The occupation of 5e in stibine from energy bounds alone

Stibine, SbH₃, has three equal bonds from Sb, spaced evenly about the z axis at the polar angle ∠HSbz, one of them in the yz plane. It has Sb–H = 1.72 Å and ∠HSbz = 56°. Ĥ is the Coulomb Hamiltonian of 8 electrons (18 more are frozen) in 8 orbitals: 4a₁² 4e⁴ 5a₁² of Hartree–Fock (RHF) in def2-TZVP (whose core potential replaces a further 28 electrons, not counted in the labels), and the span of their 4 most occupied MP2 natural virtuals. Its rounded integrals define a finite-basis problem, not the continuum one. Energies are in mEh, with totals counted from E(RHF) = −240.980 Eh. The Fock levels are 4a₁ −747, 4e −461, 5a₁ −360, 5e 229, 6a₁ 407 and 7a₁ 433. Percentages are uncertified weights of vectors in excitations i → a of the RHF determinant (only the largest are listed).

ψ is the lowest of 924 ¹A′ states (in Cs), and A is the occupation of 5e, the number of electrons in that shell. Operators are projected on these states. Enclose ⟨A⟩ in ψ from the concavity of the lowest energy of Ĥ + λA, using a sharp floor under the second level and these trial states, found anew at each λ in fixed orbitals: configuration interaction truncated by excitation rank. Bounds are rounded outwards. Widths are taken from the printed bounds; other table entries, intermediate steps and diagnostics use unrounded values.

As exceptions, the worked example's bounds on ⟨A⟩, its δ, each λ* and ratios quoted in the text come from the printed numbers. The Ritz bound U is rounded up, and Temple's L down.

The RHF value is 0. A's spectrum lies between A₋ = 0 and A₊ = 4. With ψ as a trial state, the lowest ¹A′ level of Ĥ + λA obeys E₀(λ) ≤ E₀(0) + λ⟨A⟩. So ⟨A⟩ is enclosed by a Ritz bound U ≥ E₀(0) and Temple's L = E − σ²/(β − E) ≤ E₀(±λ), where E and σ are a trial state's mean energy and spread. β is the second level (at λ = 0, 81% 5a₁ → 5e) rounded down, and is proved by an untimed Cholesky factorization after lifting the lowest state. λ is in mEh.

CISDT (299 functions) has U = −55.5. At λ = 500, L = −36.56 − 40.267²/(463 + 36.56) ≈ −39.9, so ⟨A⟩ ≥ (−39.9 + 55.5)/500 ≈ 0.03. At λ = −100, L = −64.38 − 70.069²/(185 + 64.38) ≈ −84.1, so ⟨A⟩ ≤ (−55.5 + 84.1)/100 ≈ 0.29.
λ | E | σ | β | L | ⟨A⟩
−500 | −461.1 | 164 | −580 | none | –
−200 | −79.0 | 85.9 | 75 | −127.0 | ≤ 0.36
−100 | −64.4 | 70.1 | 185 | −84.1 | ≤ 0.29
−50 | −59.5 | 64.7 | 239 | −73.6 | ≤ 0.37
−20 | −57.1 | 62.1 | 270 | −68.9 | ≤ 0.67
0 | −55.6 | 60.5 | 291 | −66.2 | –
100 | −49.5 | 53.9 | 394 | −56.1 | ≥ −0.01
200 | −45.1 | 49.2 | 445 | −50.1 | ≥ 0.02
500 | −36.6 | 40.3 | 463 | −39.9 | ≥ 0.03
1000 | −29.2 | 32.9 | 476 | −31.4 | ≥ 0.02
2000 | −22.6 | 26.6 | 485 | −24.0 | ≥ 0.01

Summed over excited states, the uncertified curvature −E₀″(0) is χ = 2×0.103²/441 (47% 4e → 5e) + 2×0.115²/783 (32% 4e 5a₁ → 5e 7a₁) + 2×0.141²/811 (32% 4e 5a₁ → 5e²) + 2×0.114²/883 (37% 4e² → 5e²) + … ≈ 0.000317. If the uncertainty δ = U − L(0) = 10.7 and χ stayed constant, ±λ would give a width of 2δ/λ + χλ, which is least, 0.16, at λ* = √(21.4/0.000317) ≈ 260. At the two best λ, though, E − L is 3.2 and 20. Of the actual 0.26, rounding aside, about 68% comes from the errors of L, 23% from curvature and the rest from the error of U. Upper bounds E cannot replace L: doing so at λ = ±20 would claim [0.0688, 0.0741], and miss the true 0.0789.

For each trial space, trying round λ in a range set by λ*, the excitation gap and A's spread, and with the width in units of 0.0789, the distance from RHF's 0 to the uncertified true 0.0789:
trial | dimension | ms each | δ | λ* | best λ tried | lower | upper | width
RHF | 1 | <0.1 | 210 | 1200 | 2000, −100 | A₋ | 3.3 | 42
CISD | 87 | 1 | 13 | 290 | 500, −100 | 0.02 | 0.33 | 3.9
CISDT | 299 | 6 | 11 | 260 | 500, −100 | 0.03 | 0.29 | 3.3
CISDTQ | 625 | 39 | 0.28 | 42 | ±50 | 0.067 | 0.096 | 0.37
CISDTQ5 | 837 | 91 | 0.15 | 31 | 50, −20 | 0.069 | 0.091 | 0.28
CISDTQ56 | 913 | 120 | 0.00083 | 2.3 | ±2 | 0.0781 | 0.0797 | 0.020

From CISDT to CISDTQ56, δ shrinks 13000-fold and the width 160-fold. The largest changes of occupation from RHF are 4e −0.067, 5a₁ −0.040, 5e +0.079, 6a₁ +0.023 and 7a₁ +0.014 (uncertified).